Second-order bounds on the valence population of P in triplet PCl

PCl has a bond of 2.03 Å, with z pointing from P to Cl. Ĥ is the Coulomb Hamiltonian of 12 electrons (20 more are frozen) in 8 orbitals: 7σ² 8σ² 3π⁴ 9σ² 4π² of Hartree–Fock (ROHF) in cc-pVTZ, and the virtual combination closest to the STO-3G space. Its rounded integrals define a finite-basis problem, not the continuum one. Energies are in Eh, with totals counted from E(ROHF) = −800.263 Eh. The spin-averaged Fock levels are 7σ −1.123 (87% on Cl), 8σ −0.746 (68% on P), 3π −0.499 (95% on Cl), 9σ −0.497, 4π −0.160 (95% on P) and 10σ 0.255 (69% on P). Percentages are uncertified weights of orbitals on atoms and, below, of vectors in excitations i → a of the ROHF determinant (only the largest are listed).

ψ is the lowest of 96 ³A₂ states (in C₂v), and A is the valence population of P, the number of electrons in its atomic orbitals. Operators are projected on these states. Atomic orbitals are the valence STO-3G functions, projected on the active orbitals and Löwdin-orthogonalized. Enclose ⟨A⟩ in ψ with a width quadratic in the error of the trial states φ: Ritz vectors in the Hartree–Fock determinant's Krylov spaces. A sharp floor under the second level may be used. Bounds are rounded outwards. Widths are taken from the printed bounds; other table entries, intermediate steps and diagnostics use unrounded values.

As exceptions, shares of the width and ratios quoted in the text come from the printed numbers. The bound s on the sine of φ's angle to ψ is rounded up.

The one-electron matrix of A has the rounded eigenvalues 0 (×4), 1 (×4). Filling the unrounded ones from either end with 7 up spins and 5 down spins gives A₋ = 4 ≤ A ≤ A₊ = 8. The second ³A₂ level (91% 3π → 4π), rounded down, is β = 0.229. A verified Cholesky factorization of Ĥ − β plus a rank-one term proves that only ψ lies below it (this step needs the whole matrix, and is not timed below). Let E and a be the means in φ, r = (Ĥ − E)φ, σ = ‖r‖ and f = (A − a)φ. By Temple and Eckart, the sine of φ's angle to ψ is at most s = σ/√(σ² + (β − E)²).

For x ⊥ φ, subtracting [Ĥ, |x⟩⟨φ| − |φ⟩⟨x|] from A leaves ⟨A⟩ unchanged since ψ is an eigenstate (the hypervirial theorem). In φ, the mean becomes a′ = a − 2⟨r, x⟩ and the spread ρ = ‖f − Kx‖, where K is Ĥ − E projected off φ. Splitting ψ along and across φ then puts ⟨A⟩ between a′ ∓ 2sρ + s²(A∓ − a′ ∓ 2σ‖x‖), and solving Kx ≈ f removes the term linear in s.

Krylov 6 has E = −0.0192 and σ = 0.008205, so s = 0.008205/√(0.008205² + 0.2482²) ≈ 0.0331. It has a = 4.76109, ‖f‖ = 0.6544 and ⟨r, f⟩ = −0.000555. On f, K has mean 0.65925 and root mean square 0.70531, so the best multiple is x = (0.65925/0.70531²) f = 1.33 f, with ρ = 0.6544×√(1 − (0.65925/0.70531)²) ≈ 0.233. With x minimizing ρ among m vectors f, Kf, …:
m | ms | ρ | ‖x‖ | a′ | 2sρ | lower | upper
0 | – | 0.654 | 0 | 4.76109 | 0.0432 | 4.717 | 4.808
1 | 0.8 | 0.233 | 0.867 | 4.76256 | 0.0154 | 4.746 | 4.782
2 | 3 | 0.115 | 1.07 | 4.76351 | 0.00761 | 4.755 | 4.775
4 | 5 | 0.0549 | 1.17 | 4.76435 | 0.00363 | 4.759 | 4.772
8 | 7 | 0.00590 | 1.24 | 4.76562 | 0.000390 | 4.7643 | 4.7696
16 | 9 | 1.43×10⁻⁵ | 1.24 | 4.76565 | 9.47×10⁻⁷ | 4.7647 | 4.7693

At m = 16 the bounds are 4.76565 − 9.47×10⁻⁷ − 0.00109×(0.766 + 0.020) and 4.76565 + 9.47×10⁻⁷ + 0.00109×(3.234 + 0.020). The two terms in ρ are then 0.041% of the width, against 95% at m = 0. The last x is 47% 3π → 4π, 36% 9σ → 10σ and 6.3% 8σ → 10σ, and its largest contributions to a′ − a are 0.0058 (3π → 4π), −0.00075 (8σ → 10σ) and −0.00074 (9σ → 10σ).

Diagonalization gives 4.7657647, from which these errors are counted. Each row uses the first m within 15% of its best width, and the last column divides its width by 0.0453, the distance from ROHF's 4.7205 to the uncertified true 4.7658 (A₋ or A₊ marks a bound no better than that):
φ | dimension | σ | s | error of a | of the last a′ | width at m = 0 | m used | lower | upper | relative width
ROHF | 1 | 0.148 | 0.543 | −0.045 | −0.0018 | 2.5 | 4 | 4.3 | 5.9 | 35
Krylov 2 | 2 | 0.0571 | 0.227 | −0.038 | −0.00064 | 0.81 | 8 | 4.71 | 4.95 | 5.3
Krylov 4 | 4 | 0.0172 | 0.0691 | −0.017 | −0.00048 | 0.21 | 8 | 4.760 | 4.782 | 0.49
Krylov 6 | 6 | 0.00820 | 0.0331 | −0.0047 | −0.00012 | 0.091 | 16 | 4.7647 | 4.7693 | 0.10
Krylov 8 | 8 | 0.00290 | 0.0117 | 0.00087 | −8.1×10⁻⁶ | 0.032 | 16 | 4.76565 | 4.76620 | 0.012
Krylov 12 | 12 | 0.000249 | 0.00101 | −7.0×10⁻⁵ | −2.8×10⁻⁸ | 0.0028 | 16 | 4.7657638 | 4.7657680 | 9.3×10⁻⁵

From Krylov 2 to Krylov 12, s falls 220-fold, the plain width 290-fold and the corrected one 57000-fold. The ROHF value, 4.72053345, is first excluded by Krylov 4, and Krylov 12 proves that correlation in this space raises ⟨A⟩ by 0.0452303 to 0.0452346. The net charge on P, 5 − ⟨A⟩, lies in [0.2342320, 0.2342362]. Of the uncertified shift, 0.0453, changes of occupation (chiefly 8σ −0.007, 3π −0.009, 9σ −0.019, 4π +0.009 and 10σ +0.028) supply 0.0126. The other 0.0327 is off-diagonal, A_pq times the density matrix, with its largest terms from 3π–4π (4×0.220×0.0256 ≈ 0.023), 9σ–10σ (2×0.353×0.00734 ≈ 0.0052) and 8σ–10σ (2×0.188×0.0102 ≈ 0.0038).

Changing P–Cl from 2.03 Å, with new orbitals, Krylov 12 gives:
P–Cl | ROHF | range | s | m | ρ | a′ | lower | upper
1.80 Å | 4.827 | [4, 8] | 0.00033 | 16 | 3.4×10⁻⁶ | 4.8609546 | 4.8609544 | 4.8609550
2.40 Å | 4.595 | [4, 8] | 0.0025 | 16 | 4.9×10⁻⁵ | 4.670485 | 4.670480 | 4.670505
2.70 Å | 4.52 | [4, 8] | 0.0069 | 16 | 0.00018 | 4.64330 | 4.64326 | 4.64346
3.20 Å | 4.432 | [4, 8] | 0.035 | 16 | 0.00052 | 4.6814 | 4.6805 | 4.6855

So ⟨A⟩ is lower at 2.70 Å than at any other value shown.